Random isotopes in a harmonic fluorite lattice AB₂: the zero-point energy

Atoms of mass 1 (A) and 1/2 (B) on an infinite fluorite lattice AB₂ move in three dimensions. A spring along the unit vector d costs ½K(d·(x_i − x_j))², with K = 2 to first neighbours (8/3 springs per atom) and K = 1 to second neighbours (B–B only, 2 springs per atom). Independently, with probability 1/2, each A atom has its mass multiplied by 4.
Bound the quantum ground-state energy per atom, e, with ħ = 1.

Bounds and ranges, including those in percent, are rounded outwards (lower ends down, upper ends up). Gaps and other percentages come from the printed bounds.

Let ξ = 1 or 1/4 be the factor on an A atom's inverse mass, so that ξ_k = ⟨ξᵏ⟩ = 5/8, 17/32, 65/128, 257/512. With D the force-constant matrix in mass-weighted coordinates, e = ½ tr √D per atom. This is 3.99279 to 3.99434 if every ξ = 1, and 3.48003 to 3.48233 if every ξ = 1/4. It is jointly concave in the ξ's and, as a trace norm, jointly convex in their square roots. By Jensen's inequality, the uniform crystal with ξ = 5/8 gives e ≤ 3.7760, and that with ξ = 9/16 = ⟨√ξ⟩² gives e ≥ 3.7322. With Φ the force constants, D has the spectrum of D′ = √Φ M⁻¹ √Φ, which is linear in the ξ's. Raising one ξ lowers D′^(−1/2), and with it the slope of e in any other, so e is also concave in the probability. Two pure domains thus give e ≥ 1/2 × 3.99279 + 1/2 × 3.48003 ≥ 3.7364.

At most μ₀ = 3 modes per atom can have ω > 0. The moments μ_k = tr Dᵏ per atom are sums over closed walks on the atoms. Staying has the matrix weight Σ K ddᵀ/m, and stepping along a spring −K ddᵀ/m. Using one A atom j times brings a factor ξ_j:
μ₁ = 56/3 + (16/3)ξ₁ = 22
μ₂ = 1712/9 + (128/3)ξ₁ + (256/9)ξ₂ = 232
μ₃ = 56000/27 + 640ξ₁ + (1024/3)ξ₂ + (4096/27)ξ₃ = 24592/9
μ₄ = 1922240/81 + (247808/27)ξ₁ + (16384/3)ξ₂ + (10240/81)ξ₁² + (65536/27)ξ₃ + (65536/81)ξ₄ = 2758624/81

Now 2e sums ω over the modes, and μ_k sums ω²ᵏ. By Hölder's inequality, e ≤ ½√(μ₀μ₁) ≤ 4.0621 and e ≥ ½√(μ₁³/μ₂) ≥ 3.3873. Polynomials that are nonnegative for ω ≥ 0 and have no odd power beyond ω, summed over the modes, do better:
(ω − 1.5)²(ω − 3.5)²(ω² + 10ω + 30.25) = ω⁶ − 34.25ω⁴ + 576.4375ω² − 1312.5ω + 833.765625 ≥ 0, so 2625e ≤ 833.765625μ₀ + 576.4375μ₁ − 34.25μ₂ + μ₃, or e ≤ 3.7979.
ω(ω − 3)⁴(ω³ + 12ω² + 52.2ω + 86.4) = ω⁸ − 37.8ω⁶ + 567ω⁴ − 5103ω² + 6998.4ω ≥ 0, so 13996.8e ≥ 5103μ₁ − 567μ₂ + 37.8μ₃ − μ₄, or e ≥ 3.5687.

Such polynomials with n double roots need the moments up to μ_2n, and the best roots are Gauss nodes. The moments are exact, from an expansion in the fluctuations of ξ with the listed number of terms.
n | μ_2n/μ_(2n−1) | terms | e ≥ | e ≤ | gap/upper bound | seconds from n − 1 to n
2 | 12.5 | 1934 | 3.6027 | 3.7975 | 5.1% | 0.006
3 | 13.3 | 11138 | 3.6759 | 3.7538 | 2.1% | 0.03
4 | 13.7 | 53974 | 3.7081 | 3.7447 | 0.98% | 0.1
5 | 14.0 | 245284 | 3.7214 | 3.7410 | 0.52% | 0.6
6 | 14.2 | 1071316 | 3.7300 | 3.7396 | 0.26% | 3
The moments haven't caught up with the lower bound from uniform crystals, and 3.7364 ≤ e ≤ 3.7396.

The random mixture lies at most 0.086% above two pure domains. At other probabilities, with n = 5 or the domains for the lower bound:
probability | μ₁ | μ₂ | e ≥ | e ≤ | excess over domains
0.1 | 23.6 | 3832/15 | 3.9415 (domains) | 3.9450 | at most 0.089%
0.25 | 23 | 740/3 | 3.8646 (domains) | 3.8687 | at most 0.11%
0.75 | 21 | 652/3 | 3.6082 (domains) | 3.6131 | at most 0.14%
0.9 | 20.4 | 3128/15 | 3.5313 (domains) | 3.5362 | at most 0.14%